Quantum bond vibrations in a C₂₀H₁₆ skeleton with three six-membered rings

In a Su–Schrieffer–Heeger model without Coulomb terms, 20 π electrons in all, each of spin ½, move on 20 carbon atoms, bonded along 1–2–3–4–5–6–7–8–9–10–11–12–13–14–15–16–11, 5–20–19–18–17–6, 7–12. The one-electron matrix h has −t on each of the 22 bonds, and each t is the coordinate of its own untruncated oscillator, with the potential (t − 1)²/κ and the quantum ω. In units of an unstrained bond's hopping, κ = 0.6 and ω = 0.1. Enclose the ground energy E, counted from the free oscillators' zero-point energy.

Bounds are rounded outwards (lower ones down, upper ones up), and both terms of a bond's energy are rounded so as to lower it. The tables' gaps come from the printed numbers.

At t = 1, det(x + h) = (x − 1)²(x + 1)²(x² − x − 1)(x² + x − 1)(x² − 2)(x¹⁰ − 15x⁸ + 79x⁶ − 172x⁴ + 136x² − 18). The occupied Hückel levels are −2.439, −2.152, −1.692, −1.618, −1.414, −1.180, −1.000, −1.000, −0.618, −0.405, which before rounding give −27.037. A Lewis structure that doubles 1–2, 3–4, 5–20, 6–17, 7–8, 9–10, 11–16, 12–13, 14–15, 18–19, at t = 1.6, gives E ≤ −10·2.6 = −26.

At any geometry the electrons' energy is at least −tr|X|, with X = h − μ, and tr|X| ≤ tr(A + XA⁻¹X)/2 for every matrix A > 0. That is quadratic in the t's, so H lies above a set of softened harmonic oscillators. For μ = 0 and a diagonal A, each atom adds −A/2. A bond gains −ct², with c the mean of 1/A on its two atoms, and its ground energy is −c/(1 − κc) + (ω/2)(√(1 − κc) − 1).
A = 2.1, as in McClelland's bound, gives E ≥ −20·1.05 − 22(0.6667 + 0.0078) = −35.839. Better, take A = 1.5 on the one atom with one bond, 2 on the 14 atoms with two bonds and 2.4 on the five atoms with three bonds:
one bond of type 1–2: c = 7/12, 1 − κc = 13/20, energy −0.8975 − 0.0097
ten bonds of type 2–2: c = 1/2, 1 − κc = 7/10, energy −0.7143 − 0.0082
seven bonds of type 2–3: c = 11/24, 1 − κc = 29/40, energy −0.6322 − 0.0075
four bonds of type 3–3: c = 5/12, 1 − κc = 3/4, energy −0.5556 − 0.0067
So E ≥ −(1·1.5 + 14·2 + 5·2.4)/2 − 1·0.9072 − 10·0.7225 − 7·0.6397 − 4·0.5623 = −35.6093.

From above, relaxing the bonds to t = 1 + κp, with p the bond order, moves the levels to −3.26, −2.93, −2.35, −2.27, −1.92, −1.63, −1.40, −1.34, −0.94, −0.68, at an elastic cost of 5.214. From the unrounded levels, that determinant gives E ≤ −32.215, and mixing in states with one phonon and one electron–hole pair gives E ≤ −32.274 (70 ms). The unrounded levels' HOMO–LUMO gap goes from 0.809 to 1.353. The tables give upper minus lower bound relative to the upper bound's gain over Hückel, here 5.237. The choice A = |X|, with μ at the Fermi level, makes the inequality exact at one geometry. At the relaxed one its diagonal is 1.42, 1.91, 1.78, 1.77, 2.11, 2.08, 2.07, 1.79, 1.87, 1.77, 2.15, 2.11, 1.80, 1.85, 1.86, 1.79, 1.82, 1.84, 1.85, 1.81. The first two rows are worked above, and each later bound is a separate certificate with a full matrix A.
A | E ≥ | gap
a number | −35.839 | 68%
by number of bonds | −35.6093 | 64%
|X| with every t ≈ 1.37 | −32.645 | 7.1%
|X| at the relaxed geometry | −32.461 | 3.6%
optimized (20 ms) | −32.459 | 3.5%

At the relaxed geometry the comparison potential touches the true one and is convex, so for classical nuclei that geometry is the global minimum (to 10⁻⁶ in energy). The optimized A leaves frequencies of 0.67 to 0.86 times ω. Against the determinant it loses 0.244, 0.81% of that in the potential's minimum and 99.19% in zero-point energy, while the phonon admixture gains 0.059. Uncertified:
bonds | Hückel p | relaxed t | mean t in the lower bound
1–2 | 0.87 | 1.55 | 1.54
2–3 | 0.48 | 1.24 | 1.24
3–4 | 0.79 | 1.51 | 1.50
4–5 | 0.45 | 1.23 | 1.24
5–6 | 0.55 | 1.35 | 1.34
5–20 | 0.60 | 1.37 | 1.37
6–7 | 0.40 | 1.21 | 1.22
6–17 | 0.62 | 1.38 | 1.37
7–8 | 0.66 | 1.42 | 1.41
7–12 | 0.51 | 1.30 | 1.30
8–9 | 0.62 | 1.36 | 1.36
9–10 | 0.71 | 1.44 | 1.43
10–11 | 0.55 | 1.32 | 1.32
11–12 | 0.52 | 1.33 | 1.32
11–16 | 0.56 | 1.32 | 1.32
12–13 | 0.57 | 1.33 | 1.33
13–14 | 0.72 | 1.44 | 1.44
14–15 | 0.61 | 1.35 | 1.35
15–16 | 0.72 | 1.45 | 1.44
17–18 | 0.67 | 1.41 | 1.40
18–19 | 0.64 | 1.39 | 1.38
19–20 | 0.68 | 1.41 | 1.41

one change | range of relaxed t | E ≥, relaxed A | E ≥, optimized A | E ≤ | gap
ω = 0.03 | as above | −32.289 | −32.289 | −32.233 | 1.1%
ω = 0.3 | as above | −32.950 | −32.932 | −32.376 | 10%
ω = 0.5 | as above | −33.439 | −33.392 | −32.463 | 17%
ω = 1 | as above | −34.661 | −34.493 | −32.637 | 33%
κ = 0.1 | 1.04 to 1.09 | −27.945 | −27.945 | −27.907 | 4.4%
κ = 0.2 | 1.08 to 1.18 | −28.850 | −28.850 | −28.779 | 4.1%
κ = 0.3 | 1.11 to 1.27 | −29.754 | −29.754 | −29.651 | 3.9%
κ = 1.2 | 1.38 to 2.13 | −37.869 | −37.865 | −37.552 | 3.0%
κ = 1.5 | 1.45 to 2.43 | −40.578 | −40.573 | −40.209 | 2.8%